Bounds on the magnetization curve of the spin-1/2 Heisenberg antiferromagnet on the bond-decorated hyperhoneycomb lattice, J = (1/3, 1)

Spins 1/2 sit on the infinite hyperhoneycomb lattice with an extra site on every bond. Its 3D cell has ten sites (A1 to A4, B1, B2, C1 to C4), and C1(0,−1,0) is C1 shifted by (0,−1,0) cells. Each cell's twelve bonds form two symmetry classes:
class 1, J₁ = 1/3: A1–B1, A2–B2, A3–B1, A4–B2 (making three-site paths)
class 2, J₂ = 1: A1–C1, A1–C2, A2–C1(0,−1,0), A2–C2, A3–C3(0,0,1), A3–C4(−1,0,1), A4–C3, A4–C4 (making chains)
H = Σ J Sᵢ·Sⱼ − h Σ Sᶻᵢ counts each bond once, with ħ = 1. Bound the ground-state energy per site e at every h ≥ 0, and the field h* at which all spins become polarized.

Decimal bounds and ranges are rounded outwards (lower ends down, upper ends up). Gaps and the trial energy's size come from the rounded bounds.

Let c₁, c₂ be the mean of ⟨S·S⟩ over each class, and m that of ⟨Sᶻ⟩, which by site letter is m = (2/5)m(A) + (1/5)m(B) + (2/5)m(C). Then e = (2/15)c₁ + (4/5)c₂ − hm. A piece with total spin T has Tᶻ ≤ T, so any rising line under its levels, plotted against T, is an operator inequality in Tᶻ. Averaged over the piece's symmetry copies, it holds for these means in any state. S₁, S₂, … are a piece's spins as listed, and a sum of spins shares its letter with its quantum number.

The bond A1–B1 has levels −3/4, 1/4 at T = 0, 1, so c₁ ≥ max[−3/4, m(A) + m(B) − 3/4].
The bond A1–C1 likewise gives c₂ ≥ max[−3/4, m(A) + m(C) − 3/4].
(a) On the two-arm star {A1, C1, C2}, K = S₂+S₃ and T = S₁+K give S₁·K = (1/2)T(T+1) − (1/2)K(K+1) − 3/8. Its lowest level for each T is −1, 1/2 at T = 1/2, 3/2, and Tᶻ averages to m(A) + 2m(C). So
  2c₂ ≥ max[−1, (3/2)m(A) + 3m(C) − 7/4].
(b) The two-arm star {A1, B1, C1} has the levels of (a), and Tᶻ averages to m(A) + m(B) + m(C). So
  c₁ + c₂ ≥ max[−1, (3/2)m(A) + (3/2)m(B) + (3/2)m(C) − 7/4].
(c) On the three-arm star {A1, B1, C1, C2}, K = S₂+S₃+S₄ and T = S₁+K give S₁·K = (1/2)T(T+1) − (1/2)K(K+1) − 3/8. Its lowest level for each T is −3/4, −5/4, 3/4 at T = 0, 1, 2, and Tᶻ averages to m(A) + m(B) + 2m(C). So
  c₁ + 2c₂ ≥ max[−5/4, 2m(A) + 2m(B) + 4m(C) − 13/4].

Minimizing e under these, with c₁ ≤ 1/4, c₂ ≤ 1/4, |m(A)| ≤ 1/2, |m(B)| ≤ 1/2 and |m(C)| ≤ 1/2, gives a broken line:
h | optimal c₁, c₂ | optimal m(A), m(B), m(C) | e ≥
0 to 1 | −1/4, −1/2 | 0, 5/12, 1/4 | −13/30 − (11/60)h
1 to 13/6 | −1/8, −1/2 | 0, 1/2, 1/4 | −5/12 − (1/5)h
above 13/6 | 1/4, 1/4 | 1/2, 1/2, 1/2 | 7/30 − (1/2)h
As e is concave in h, and its slope is at least −1/2, only the corners need proof, each by a positive combination of the inequalities:
  h = 0: e = (8/15)c₂ + (2/15)(c₁ + 2c₂) ≥ −4/15 − 1/6 = −13/30
  h = 1: e = (1/5)(c₂ − m(A) − m(C)) + (7/15)c₂ + (1/15)(2c₁ + 2c₂ − 3m(A) − 3m(B) − 3m(C)) ≥ −3/20 − 7/30 − 7/30 = −37/60
  h = 13/6: e = (7/30)(−m(B)) + (2/3)(c₂ − m(A) − m(C)) + (1/15)(2c₁ + 2c₂ − 3m(A) − 3m(B) − 3m(C)) ≥ −7/60 − 1/2 − 7/30 = −17/20

Trial states give upper bounds. In the cone state the spins have azimuth 0° at A1, 0° at A2, 0° at A3, 0° at A4, 180° at B1, 180° at B2, 180° at C1, 180° at C2, 180° at C3, 180° at C4 in every cell, and one polar angle θ. So e ≤ −(7/30) sin²θ + (7/30) cos²θ − (1/2)h cos θ, which is least at cos θ = (15/28)h, up to 1.
State 1 has all spins up: c₁ = 1/4, c₂ = 1/4 and m = 1/2, so e ≤ 7/30 − (1/2)h.

The pieces are added one at a time below. Gaps are relative to 0.233, the size of the trial energy at h = 0. The last column is what the inequalities allow once e is at most the trial energy, before that is rounded.
h | e ≥ from bonds | with (a) | with (b) | with (c) | e ≤ | gap | m over its saturated value
0 | −0.700 | −0.500 | −0.467 | −0.434 | −0.233 (cone) | 86% | ≤ 0.57
0.5 | −0.750 | −0.550 | −0.542 | −0.525 | −0.266 (cone) | 111% | ≤ 0.70
1 | −0.800 | −0.634 | −0.617 | −0.617 | −0.367 (cone) | 107% | ≤ 0.83
1.5 | −0.850 | −0.734 | −0.717 | −0.717 | −0.534 (cone) | 79% | 0.13 to 0.95
2 | −0.900 | −0.834 | −0.817 | −0.817 | −0.766 (state 1) | 22% | 0.33 to 1.00

Above h = 13/6 the lower bound equals the polarized state's energy, so h* ≤ 13/6. The cone is lower than that state up to h = 28/15. Small tilts εu, with u = 9, 9, 9, 9, −2, −2, −8, −8, −8, −8 on A1, A2, A3, A4, B1, B2, C1, C2, C3, C4, do better. As Σ(uᵢ − uⱼ)² is 484 and 2312 by class, they change a cell's energy by ε²/2 times hΣSᵢuᵢ² − ΣJSᵢSⱼ(uᵢ − uⱼ)² = 294h − 1855/3, which is negative for h < 265/126. So 2.103 ≤ h* ≤ 2.167.